A donor in a prolate valley and a magnetic field

The masses along x, y and z are 1, 1 and 10. In effective atomic units H = ½(p_x + A_x)² + ½(p_y + A_y)² + 0.05p_z² − 1/r, with A = 1.5(−y, x, 0) for a field B = 3. Enclose E, the lowest level with L_z = m = 0 and even parity under z → −z, in the 3D continuum.

Bounds are rounded outwards (lower ones down, upper ones up). Gaps and percentages come from the printed numbers.

Without the attraction the spectrum starts at E₀ = 1.5, the lowest Landau level.

Lowering every inverse mass to 0.1 and dropping the harmonic term leaves a Coulomb level with n = 1, so E ≥ −1/(2·0.1·1²) ≥ −5.000. The kinetic energy contains 0.05(p_x² + p_y² + p_z²) and 0.45(p_x² + p_y²). Each can take part of the charge, as a Coulomb problem in 3 and 2 dimensions with n ≥ 1 and 1/2. Shares in the ratio 0.1 : 0.225 give E ≥ −1/0.65 ≥ −1.539. From above, the trial function e^(−λr) with nℓ = 1s has ⟨H⟩ = 0.35λ² − λ + 2.25/λ², and λ = 2.1 gives E ≤ −0.046.

To prove E ≥ ε, show that H − ε has no negative eigenvalue. For a share t of the kinetic energy, write H − ε = [t(p² + λ²)/2 − 1/r] + W. The bracket is diagonal in the Sturmians, which are Coulomb functions with the common exponent λ and ⟨1/r⟩ = 1. Its entries are tλn − 1, with n = radial nodes + ℓ + 1, so only the first few are negative. W is a sum of squares ‖Xψ‖². Projecting each Xψ on a few Sturmians can only lower it, and leaves a finite matrix (Bazley–Fox).

Take t = 0.1, λ = 6.3 and ε = −0.635, so that W = 0.45|p_x − ip_y − 1.5i(x − iy)|² + 0.1125(x² + y²) + 0.0005 in this sector, where |X|² means X†X. Drop the last term, which is positive. Let c₁ to c₈ be ψ's coefficients on (nℓ) = 1s, 2s, 3s, 3d, 4s, 4d, 5s, 5d. The bracket is nonnegative on all others, and on these it gives
  −0.37c₁² + 0.26c₂² + 0.89c₃² + 0.89c₄² + 1.52c₅² + 1.52c₆² + 2.15c₇² + 2.15c₈².
Projected on n ≤ 3, the term in |p_x − ip_y − 1.5i(x − iy)|² adds
  1.495(c₁ + 0.6263c₂ − 0.6062c₃ + 0.9166c₄ − 0.4537c₅ + 0.4107c₆ + 0.03205c₇ − 0.02682c₈)²
  + 1.310(c₂ + 0.3532c₃ − 0.1474c₄ − 1.092c₅ + 0.9972c₆ + 0.07078c₇ − 0.05922c₈)².
The term in x² + y² adds
  8.998e-4(c₁ − (3√2/2)c₂ + √3 c₃ − (√6/2)c₄ − (1/2)c₅ + (1/2)c₆)²
  + 0.002250(c₂ − √6 c₃ + (2√3/5)c₄ + (3√2/2)c₅ − (9√2/10)c₆ − (√10/5)c₇ + (√7/5)c₈)².
The sum has the diagonal 1.13, 2.16, 1.62, 2.18, 3.40, 3.08, 2.16, 2.16. Eliminating c₈ down to c₁ gives the pivots 2.16, 2.16, 3.07, 2.45, 2.12, 1.21, 0.825, 0.013. With no negative pivots, E ≥ −0.635.

Now every square is projected on n ≤ N + 1 and ℓ ≤ max ℓ + 1. The upper bound is Rayleigh–Ritz's on n ≤ N, with its own λ, and both are checked in interval arithmetic.
N | max ℓ | functions | λ | t | lower | upper | gap/binding | seconds, given λ
1 | 0 | 1 | 6.5 | 0.094 | −0.65 | −0.04 | 0.33 | 0.08
2 | 1 | 2 | 6 | 0.099 | −0.62 | −0.10 | 0.28 | 0.1
3 | 2 | 4 | 6 | 0.096 | −0.379 | −0.270 | 0.060 | 0.1
5 | 4 | 9 | 8 | 0.054 | −0.342 | −0.315 | 0.015 | 0.1
7 | 6 | 16 | 8 | 0.054 | −0.3327 | −0.3246 | 0.0044 | 0.1
10 | 9 | 30 | 10 | 0.035 | −0.3293 | −0.32698 | 0.0013 | 0.1
14 | 13 | 56 | 12 | 0.024 | −0.32812 | −0.327627 | 2.7e-4 | 0.2
20 | 17 | 108 | 15 | 0.016 | −0.32780 | −0.327685 | 6.3e-5 | 0.2
28 | 21 | 198 | 20 | 0.009 | −0.327722 | −0.3276917 | 1.7e-5 | 0.2
40 | 27 | 378 | 25 | 0.0058 | −0.3277007 | −0.3276928 | 4.3e-6 | 0.5
55 | 35 | 684 | 30 | 0.004 | −0.3276955 | −0.3276929 | 1.4e-6 | 2
The binding energy obeys 1.8276929 ≤ E₀ − E ≤ 1.8276955, and relative gaps use its lower end. The earlier lower bounds fall short of the best upper one by 256% (heaviest mass), 66% (split charge) and 17% (the worked projection).

At N = 28 and ε = −0.327722, W = 0.4955|p_x − ip_y − 1.5i(x − iy)|² + 0.010125(x² + y²) + 0.0455p_z² + 0.014222. Without the term in |p_x − ip_y − 1.5i(x − iy)|², the bound is −20; without x² + y², the bound is −0.3318; without p_z², the bound is −0.89.

Keeping only the lowest angular momenta, at N = 28 and the same λ, with t searched afresh:
max ℓ | its weight in ψ at N = 55 (uncertified) | lower | upper
0 | 0.8854 | −0.86 | −0.11
2 | 0.1018 | −0.367 | −0.277
4 | 0.0111 | −0.3332 | −0.317
6 | 0.0014 | −0.32864 | −0.3256
8 | 1.9e-4 | −0.32789 | −0.32729

The best Ritz function's moments (uncertified), with the first trial's in brackets, are ⟨1/r⟩ ≈ 2.43 (2.10), ⟨x² + y²⟩ ≈ 0.395 (0.454), ⟨z²⟩ ≈ 0.0531 (0.227), ⟨p_x² + p_y²⟩ ≈ 2.78 (2.94) and ⟨p_z²⟩ ≈ 5.37 (1.47).

Other levels, bounded the same way:
sector | level | lower | upper | level − E ≥ | ≤
m = 0, odd in z | 1 | 0.5388 | 0.5389 | 0.8664 | 0.8666
m = −1, even in z | 1 | 0.5551 | 0.5552 | 0.8827 | 0.8829
m = −1, odd in z | 1 | 0.8514 | 0.8515 | 1.1790 | 1.1792

Varying B:
B | E₀ | binding at least | at most
0.9 | 0.45 | 1.2903 | 1.2904
2.1 | 1.05 | 1.6287 | 1.6289
3 | 1.5 | 1.8276 | 1.8277
4.2 | 2.1 | 2.0516 | 2.0518